Finite-size gap criteria for a qubit chain with a matrix-product ground state

On an infinite chain with the states |0⟩, |1⟩, Ω has amplitudes ⋯A(s₁)A(s₂)⋯, where
A(0) = [[0,0,1], [−1,0,0], [0,−1,0]]
A(1) = [[0,1,0], [0,0,−1], [−1,0,0]]
In H = Σhᵢ, each h projects 4 adjacent sites on the kernel of their density matrix in Ω. Bound the bulk gap Δ.

All bounds are rounded outwards (lower ones down, upper ones up). The percentage width comes from the printed bounds.

The entries of A(s₁)A(s₂)A(s₃)A(s₄) give the 4-site states that occur in Ω:
(1,1): −|0011⟩ + |0101⟩ + |0110⟩ + |1001⟩ + |1010⟩ − |1100⟩
(1,2): |0001⟩ − |0010⟩ + |0100⟩ + |1000⟩ + |1111⟩
(1,3): |0000⟩ + |0111⟩ + |1011⟩ − |1101⟩ + |1110⟩
(2,1): −|0000⟩ − |0111⟩ + |1011⟩ − |1101⟩ − |1110⟩
(2,2): |0011⟩ + |0101⟩ − |0110⟩ − |1001⟩ + |1010⟩ − |1100⟩
(2,3): −|0001⟩ + |0010⟩ + |0100⟩ − |1000⟩ − |1111⟩
(3,1): −|0001⟩ − |0010⟩ + |0100⟩ − |1000⟩ − |1111⟩
(3,2): −|0000⟩ − |0111⟩ + |1011⟩ + |1101⟩ − |1110⟩
(3,3): −|0011⟩ + |0101⟩ − |0110⟩ − |1001⟩ + |1010⟩ + |1100⟩
They span 9 of 16 dimensions. Products of length 4 span all 3×3 matrices and 6 sites have exactly 9 zero-energy states. So on any longer stretch those differ only by their end indices, and Ω is the infinite chain's only one. The range of h is the orthogonal complement, spanned by these orthogonal vectors (squared norms in brackets):
φ₁ = |0000⟩ − |0111⟩ (2); φ₂ = |0000⟩ + |0111⟩ − 2|1110⟩ (6)
φ₃ = |0001⟩ − |1000⟩ (2); φ₄ = |0001⟩ + |1000⟩ − 2|1111⟩ (6)
φ₅ = |0101⟩ − |1010⟩ (2); φ₆ = |0110⟩ − |1001⟩ (2); φ₇ = 2|0011⟩ + |0101⟩ + |0110⟩ + |1001⟩ + |1010⟩ + 2|1100⟩ (12)

H² is H plus anticommutators, and only those of overlapping terms can be negative. Projectors obey {h₁,h₂} ≥ −c(h₁ + h₂), where c² is the largest eigenvalue x < 1 of h₁h₂. Its distinct blocks with such an x above 0, with the inner products of the unnormalized vectors:
φ₁|0⟩, φ₂|0⟩, φ₅|1⟩, φ₆|1⟩, φ₇|1⟩ against |0⟩φ₁, |0⟩φ₂, |1⟩φ₅, |1⟩φ₆, |1⟩φ₇: [[1,3,0,0,0], [1,−1,0,0,−4], [0,0,−1,0,−1], [0,0,0,0,−2], [−2,2,1,−2,5]]; (x − 1)²(1296x³ − 513x² + 54x − 1) = 0; x = 0.228
φ₁|1⟩, φ₂|1⟩ against |0⟩φ₃, |0⟩φ₄: [[1,3], [1,−1]]; (9x − 1)(x − 1) = 0; x = 1/9
So c ≤ 0.478, and likewise 0.86 at distance 2, and likewise 0.858 at distance 3: H² ≥ (1 − 2Σc)H has coefficient −3.392 and fails.

Finite-size criteria. Let εₘ be the least nonzero level of m consecutive terms. Here ε₈ ≥ 0.2630, so for weights wⱼ the translates of (Σwⱼhⱼ)² sum to at least ε₈(Σwⱼ)²H/8, by Cauchy–Schwarz. That sum counts the products of terms n apart with weight qₙ = Σwⱼwⱼ₊ₙ. Compared with q₃H², it lacks only products of commuting terms, which are ≥ 0, and h² = h and {h,h′} ≤ h² + h′² bound its excess.
Knabe's flat weights: w = (1, 1, 1, 1, 1, 1, 1, 1), q = (8, 7, 6, 5, 4, 3, 2, 1), so 5H² + 9H ≥ (8²/8)·0.2630H, which is empty unless ε₈ > 9/8.
Gosset and Mozgunov's j(m + 1 − j): w = (4, 7, 9, 10, 10, 9, 7, 4), q = (492, 462, 392, 301, 206, 121, 56, 16), so 301H² + 695H ≥ (60²/8)·0.2630H, which is empty unless ε₈ > 139/90.

The transfer map E(X) = ΣA(s)XA(s)ᵀ is [[0,1,1], [1,0,1], [1,1,0]] on X₁₁,X₂₂,X₃₃ and [[0,−1,−1], [1,0,1], [−1,−1,0]] on X₁₂,X₂₃,X₃₁ (likewise transposed). From (x + 1)²(x − 1)²(x − 2)(x² + x + 2)² = 0 its top eigenvalue is λ = 2, with left eigenvector L = diag(1, 1, 1) and right R = diag(1, 1, 1). The next in modulus is 1.4142e^(±0.62πi), so the correlation length is 2.89.

Upper bound. Superpose, with phases zˣ = e^(ikx), the states in which site x has B in place of A, where B(0) = e₁₁, B(1) = −e₃₂ in matrix units eᵢⱼ. A term of H feels only the copies with B under it, and each φ contributes:
φ | N = ⟨φ|BAAA + zABAA + z²AABA + z³AAAB⟩ | tr(N†LNR)/‖φ‖²
φ₁ | (z+z³)e₁₁ + (z+z³)e₂₂ | 2 + 2 cos 2k
φ₂ | (2−z+2z²−z³)e₁₁ + (−z−z³)e₂₂ + (2+2z²)e₃₃ | 10/3 − 2 cos k + (10/3) cos 2k − (2/3) cos 3k
φ₃ | (1+z²)e₁₃ + (z+z³)e₂₁ + (1−z+z²−z³)e₃₂ | 4 − 3 cos k + 4 cos 2k − cos 3k
φ₄ | (1+z²)e₁₃ + (−z−z³)e₂₁ + (1+z+z²+z³)e₃₂ | 4/3 + cos k + (4/3) cos 2k + (1/3) cos 3k
φ₅ | (−1+z−z²+z³)e₁₂ + (1−z+z²−z³)e₃₁ | 4 − 6 cos k + 4 cos 2k − 2 cos 3k
φ₆ | (1−z+z²−z³)e₁₂ + (1−z+z²−z³)e₃₁ | 4 − 6 cos k + 4 cos 2k − 2 cos 3k
φ₇ | (−2−2z²)e₁₂ + (2z+2z³)e₃₁ | 4/3 + (4/3) cos 2k
The sum 20 − 16 cos k + 20 cos 2k − (16/3) cos 3k, over λ⁴tr(LR) = 48, is the energy per site: 19/72 at k = 2π/3. Copies 0,1,2,3 sites apart overlap by 1/3, −1/6, 1/12, 1/24, and the Fourier sum of all overlaps is the squared norm per site, 2/3. So Δ ≤ 19/48. The single mode Σₓe^(ikx)(Oₓ − ⟨O⟩)Ω with O = |0⟩⟨1| and k = 2π/3 gives 127/132. Optimizing B on 1, 2, 3, 4, 5, 6 sites (9, 18, 36, 72, 144, 288 parameters, 0.5 s) gives Δ ≤ 0.329, 0.315, 0.305, 0.290, 0.288, 0.286 at k = 29π/48.

The lower bounds from each length follow, but no length makes a finite-size criterion positive. A semidefinite program also finds a γ for which H² − γH splits into positive m-term pieces and positive distant products, so Δ ≥ γ.
m | largest matrix | εₘ ≥ | unknowns in the program | γ | seconds
4 | 43 | 0.2472 | 532 | fails (≈ −0.25) | 0.09
5 | 86 | 0.2562 | 2420 | 0.0642 | 3
6 | 171 | 0.2557 | – | not run | 0.05
7 | 342 | 0.2741 | – | not run | 0.2
8 | 683 | 0.2630 | – | not run | 2

So 0.0642 ≤ Δ ≤ 0.286, a width of 78% of the upper bound.